Boundary terms in a cluster bound for the spinless t–V model on a chain with triangles, four-rings and four sites per cell at n = 1/2

Spinless fermions move on an infinite one-dimensional lattice with sites A, B, C and D in each cell. Each cell's bonds, with the far end's cell offset in brackets, are of four types:
  α: A–B, B–D(1)
  β: A–C, C–D
  γ: B–D, B–A(1)
  δ: D–A(1)
Coordination numbers are 4 for A, B and D, and 2 for C.

  H = Σ_bonds [−t T_ij + V q_i q_j],

with T_ij = c†_i c_j + h.c. and q_i = n_i − ½. Here t = 1 and V = 0.5. There are n = 1/2 fermions per site, or 2 per cell, and e is the ground-state energy per site.

Take the cluster A0 B0 D0 A1 B1 C1 D1, with sites numbered 1 to 7 in that order. Sites are named by position, so B1 is site B of cell 1. Which equalities between the means of equivalent operators raise its lower bound on e most, starting from equal weights?

Bounds are rounded outwards (lower ones down, upper ones up). Gaps and percentages come from the printed numbers.

Averaging a ground state over the lattice's symmetries keeps its energy and gives equivalent terms equal means. The equivalent sites are A ~ D. So if a cluster operator h has the same total coefficient, for each type of term, as one cell of H − μ Σ q_i, then 4e = ⟨h⟩, which is at least the lowest level λ of h over all sectors of particle number. Each bound has its own best μ, and a cluster's means refer to a mixture of the lowest states of h with the right density. The cluster has the bonds α 12 27 45, β 46 67, γ 23 24 57, δ 34. Equal weights give
  h = −(2/3)(T_12 + T_23 + T_24 + T_27 + T_45 + T_57) − (T_34 + T_46 + T_67) + (1/3)(q_1 q_2 + q_2 q_3 + q_2 q_4 + q_2 q_7 + q_4 q_5 + q_5 q_7) + 0.5(q_3 q_4 + q_4 q_6 + q_6 q_7) − μ[0.5(q_1 + q_2 + q_3 + q_4 + q_5 + q_7) + q_6],
and e ≥ −0.9421 at μ ≈ −0.002. The largest sector has 35 states. Some of the means that should agree are (uncertified)
  T_12 0.874, T_27 0.242, T_45 0.248;
  q_1 q_2 −0.192, q_2 q_7 −0.023, q_4 q_5 −0.036;
  T_46 0.365, T_67 0.707;
  q_4 q_6 −0.052, q_6 q_7 −0.139;
  T_23 0.360, T_24 0.202, T_57 0.439;
  q_2 q_3 −0.032, q_2 q_4 −0.011, q_5 q_7 −0.072;
  q_1 0.023, q_3 −0.019, q_4 −0.017, q_7 0.015;
  q_2 −0.023, q_5 −0.00003.

Upper bounds come from trial states. Uncorrelated sites, filled at random, have energy 0. A Hartree–Fock state in a doubled cell (densities that differ by up to 0.49 on equivalent sites) gives e ≤ −0.7414. Matrix-product states of bond dimension 16, 40 and 100 give e ≤ −0.7442, −0.7455 and −0.7459. A gap is the distance from a lower bound to −0.7459, relative to the energy 0.7459 gained over the uncorrelated sites.

If operators F and G are equivalent in the lattice, a multiple of F − G may be added to h, and the best one forces ⟨F⟩ = ⟨G⟩. For the five types of operator whose means disagree most, among simple ones on up to three orbitals, imposing just the most violated relation gives
  T_12 − T_27, with mean 0.632: e ≥ −0.8976;
  T_67 − T_46, with mean 0.342: e ≥ −0.9352;
  T_57 − T_24, with mean 0.237: e ≥ −0.9375;
  q_2 q_7 − q_1 q_2, with mean 0.169: e ≥ −0.9050;
  T_14 − T_37, with mean 0.132: e ≥ −0.9397.
Each step below makes such trials and keeps the best, reoptimizing all coefficients. An arrow is a translation, and ~ another symmetry.
step | F | G | their sites | ⟨F⟩, ⟨G⟩ before | both after | lower bound | its rise as a share of the starting gap
1 | T_12 | T_27 | A0 B0 ~ B0 D1 | 0.874, 0.242 | 0.605 | −0.8976 | 23%
2 | T_23 | T_24 | B0 D0 ~ B0 A1 | 0.444, 0.044 | 0.217 | −0.8783 | 10%
3 | T_12 | T_45 | A0 B0 → A1 B1 | 0.649, 0.252 | 0.491 | −0.8626 | 8.0%
4 | T_67 | T_46 | C1 D1 ~ A1 C1 | 0.716, 0.180 | 0.435 | −0.8400 | 12%
5 | T_14 | T_37 | A0 A1 ~ D0 D1 | −0.083, −0.626 | −0.332 | −0.8125 | 14%
6 | q_5 T_47 | q_2 T_13 | B1 A1 D1 → B0 A0 D0 | −0.011, −0.220 | −0.061 | −0.8026 | 5.0%
7 | q_2 q_7 | q_1 q_2 | B0 D1 ~ A0 B0 | −0.037, −0.127 | −0.082 | −0.8015 | 0.6%
8 | T_47 | T_13 | A1 D1 → A0 D0 | −0.002, −0.256 | 0.001 | −0.8011 | 0.2%
9 | q_7 T_56 | q_4 T_26 | D1 B1 C1 ~ A1 B0 C1 | 0.015, −0.054 | −0.056 | −0.8003 | 0.4%
10 | q_2 q_3 | q_5 q_7 | B0 D0 → B1 D1 | −0.016, −0.096 | −0.048 | −0.7991 | 0.6%
11 | q_5 T_27 | q_2 T_45 | B1 B0 D1 ~ B0 A1 B1 | −0.021, −0.104 | 0.017 | −0.7990 | 0.1%
12 | T_57 | T_23 | B1 D1 → B0 D0 | 0.415, 0.357 | 0.351 | −0.7987 | 0.2%

Steps 5, 6, 8, 9 and 11 bring in operators that h did not contain. Rounded to three decimals, the final certificate, at μ = −0.001, adds to h
  −0.033(T_12 − T_27) + 0.698(T_23 − T_24) + 0.698(T_12 − T_45) + 0.376(T_67 − T_46) + 0.371(T_14 − T_37) + 0.26(q_5 T_47 − q_2 T_13) + 0.124(q_2 q_7 − q_1 q_2) + 0.003(T_47 − T_13) + 0.186(q_7 T_56 − q_4 T_26) + 0.059(q_2 q_3 − q_5 q_7) + 0.009(q_5 T_27 − q_2 T_45) + 0.037(T_57 − T_23).
With 0, 1, 2, … fermions the lowest levels are about 0.87, −2.67, −3.194, −3.195, −3.195, −3.192, −2.67, 0.88. The proved minimum gives e ≥ −3.1951/4 ≥ −0.7988. A separate certificate, not shown, has less rounded coefficients, and its own minimum over all particle numbers gives −0.7987.

Optimizing the weights of H's terms imposes 14 relations and gives −0.8299. Whole families add to that:
family | more relations | lower bound | share of that gap closed
+ q_k T_ij | 28 | −0.8007 | 35%
+ T_ij | 3 | −0.8009 | 35%
+ q_i q_j | 3 | −0.8125 | 21%
+ q_k q_i q_j | 8 | −0.8245 | 6.4%
+ the families on up to two orbitals together | 6 | −0.7980 | 38%
+ the families on up to three orbitals together | 42 | −0.7933 | 44%
The single families' largest mismatches at the optimized weights are q_3 T_47 0.213 against q_4 T_13 0.033; T_14 −0.080 against T_37 −0.650; q_1 q_4 0.009 against q_3 q_7 −0.109; q_1 q_2 q_4 −0.002 against q_2 q_3 q_7 −0.036.
The last row took 0.6 s from a warm start, and the twelve chosen relations reach 96% of its gain over their starting point.

The gap 0.0474 of the best bound splits among the terms of H by the difference of their uncertified means:
term | coefficient per site | mean in the bound | in the best trial state | part of the gap
T_ij on α bonds | −0.5 | 0.43218 | 0.36934 | 0.0314
q_i q_j on α bonds | 0.25 | −0.05429 | −0.04851 | 0.0014
T_ij on β bonds | −0.5 | 0.40404 | 0.42950 | −0.0127
q_i q_j on β bonds | 0.25 | −0.05942 | −0.07493 | −0.0039
T_ij on γ bonds | −0.5 | 0.35641 | 0.32811 | 0.0142
q_i q_j on γ bonds | 0.25 | −0.03797 | −0.03672 | 0.0003
T_ij on δ bonds | −0.25 | 0.59027 | 0.52885 | 0.0154
q_i q_j on δ bonds | 0.125 | −0.09184 | −0.08154 | 0.0013

Result: −0.7933 ≤ e ≤ −0.7459, a gap of 6.4%. The lower bound comes from adding the families on up to three orbitals together, by a separate certificate that is not shown.